Ten quantum particles joined as a tree with seven leaves: bounds from springs

Ten distinguishable particles of mass 1 move in the three-dimensional continuum at zero total momentum. They are bonded along 1–2, 1–3, 1–4, 1–5, 1–6, 1–7, 1–8, 2–9, 9–10, and H = Σpᵢ²/2mᵢ + Σ_bonds v(r), with ħ = 1. Bound the ground-state energy E for v = −1/r and v = r⁴.

Bounds are rounded outwards (lower ones down, upper ones up), and the constants in their formulas in the safe direction. Percentages come from the printed numbers.

If the kinetic energy is at least Σap², with each p conjugate to its bond, then E is at least the sum of the lowest levels e(a) of ap² + v. The naive split divides each particle's 1/2m equally among its bonds. Any springs kr²/2 on the bonds give a split that wastes nothing: if their ground state has ⟨r²⟩ = (3/2)D on a bond, then a = kD²/2 and p = Σₗ⟨rₗ·r⟩pₗ/⟨r²⟩ (optimized Hall–Post). In the tables D, a and e are rounded down in turn, and sums count each bond of a row. For k = 1 the normal modes' z = ω² solve (z − 1)⁵(z⁴ − 13z³ + 46z² − 50z + 10) = 0, and are 0.256, 1, 1, 1, 1, 1, 1.52, 3.20, 8.02, so Σω = ΣD ≈ 11.36.
bonds | naive a | D | a
1–2 | 1/14 + 1/4 = 9/28 | 1.16298 | 0.67626
1–3, 1–4, 1–5, 1–6, 1–7, 1–8 | 1/14 + 1/2 = 4/7 | 1.25978 | 0.79352
2–9 | 1/4 + 1/4 = 1/2 | 1.28230 | 0.82214
9–10 | 1/4 + 1/2 = 3/4 | 1.35660 | 0.92018

For v = −1/r, scaling gives e(a) = −0.25/a. The best springs obey k ∝ 1/D^(3/2), solved by iteration (0.1 s) and rounded.
bond | naive e | e at k = 1 | tuned k | D | a | e
1–2 | −0.7778 | −0.3697 | 1 | 1.1979 | 0.7174 | −0.3485
1–3 (×6) | −0.4375 | −0.3151 | 0.75 | 1.4512 | 0.7897 | −0.3166
2–9 | −0.5000 | −0.3041 | 0.69 | 1.5345 | 0.8123 | −0.3078
9–10 | −0.3334 | −0.2717 | 0.5 | 1.8996 | 0.9021 | −0.2772
Summing over bonds gives E ≥ −4.2362 (naive), −2.8361 (k = 1) and −2.8331 (tuned k). Parabolas α + 0.0297 kr²/2 that touch v lie above it, so envelope theory gives Σα + (3/2)Σω ≤ −3.7760 + 14.6056 × √0.0297, and E ≤ −1.2589. A Gaussian with variances sD has ⟨H⟩ ≤ 3.6514/s − 5.9259/√s, so E ≤ −2.4043 at s = 1.52. Write it as exp(−ρ²/4s). Any function of this hyperradius ρ sees at most −0.54095∇² − 29.927/ρ in 27 dimensions, the operator that reproduces those terms, so E ≤ −2.4491. On a tree, a product of two-body ground states has no cross terms, so E ≤ 9 e(1) ≤ −2.2500.
Thus −2.8331 ≤ E ≤ −2.4491. Relative to the best upper bound, the three splits fall short by 73%, 16% and 16%, and the envelope misses by 49%. Tuning the springs closes under 1% of the gap left at k = 1.

For v = r⁴, scaling gives e(a) ≥ 3.79967 a^(2/3). The best springs obey k ∝ D, solved by iteration (0.1 s) and rounded.
bond | naive e | e at k = 1 | tuned k | D | a | e
1–2 | 1.782 | 2.9274 | 0.9 | 1.21903 | 0.66871 | 2.9056
1–3 (×6) | 2.616 | 3.2567 | 0.95 | 1.29305 | 0.79418 | 3.2585
2–9 | 2.393 | 3.3345 | 0.96 | 1.31041 | 0.82424 | 3.3402
9–10 | 3.136 | 3.5946 | 1 | 1.35820 | 0.92235 | 3.6003
Summing over bonds gives E ≥ 23.007 (naive), 29.3967 (k = 1) and 29.3971 (tuned k). Parabolas α + 4.05 kr²/2 that touch v lie below it, so envelope theory gives Σα + (3/2)Σω ≥ −8.352 + 16.625 × √4.05, and E ≥ 25.105. A Gaussian with variances sD has ⟨H⟩ ≤ 4.1565/s + 226.20 s², so E ≤ 29.769 at s = 0.209. Functions of its hyperradius see at most −0.61578∇² + 0.28889 ρ⁴ in 27 dimensions, so E ≤ 29.701. On a tree, a product of two-body ground states has no cross terms, so E ≤ 9 e(1) ≤ 34.198, as e(1) ≤ 3.79968.
Thus 29.3971 ≤ E ≤ 29.701. Relative to the best upper bound, the three splits fall short by 23%, 1.0% and 1.0%, and the envelope misses by 15%. Tuning the springs closes under 1% of the gap left at k = 1.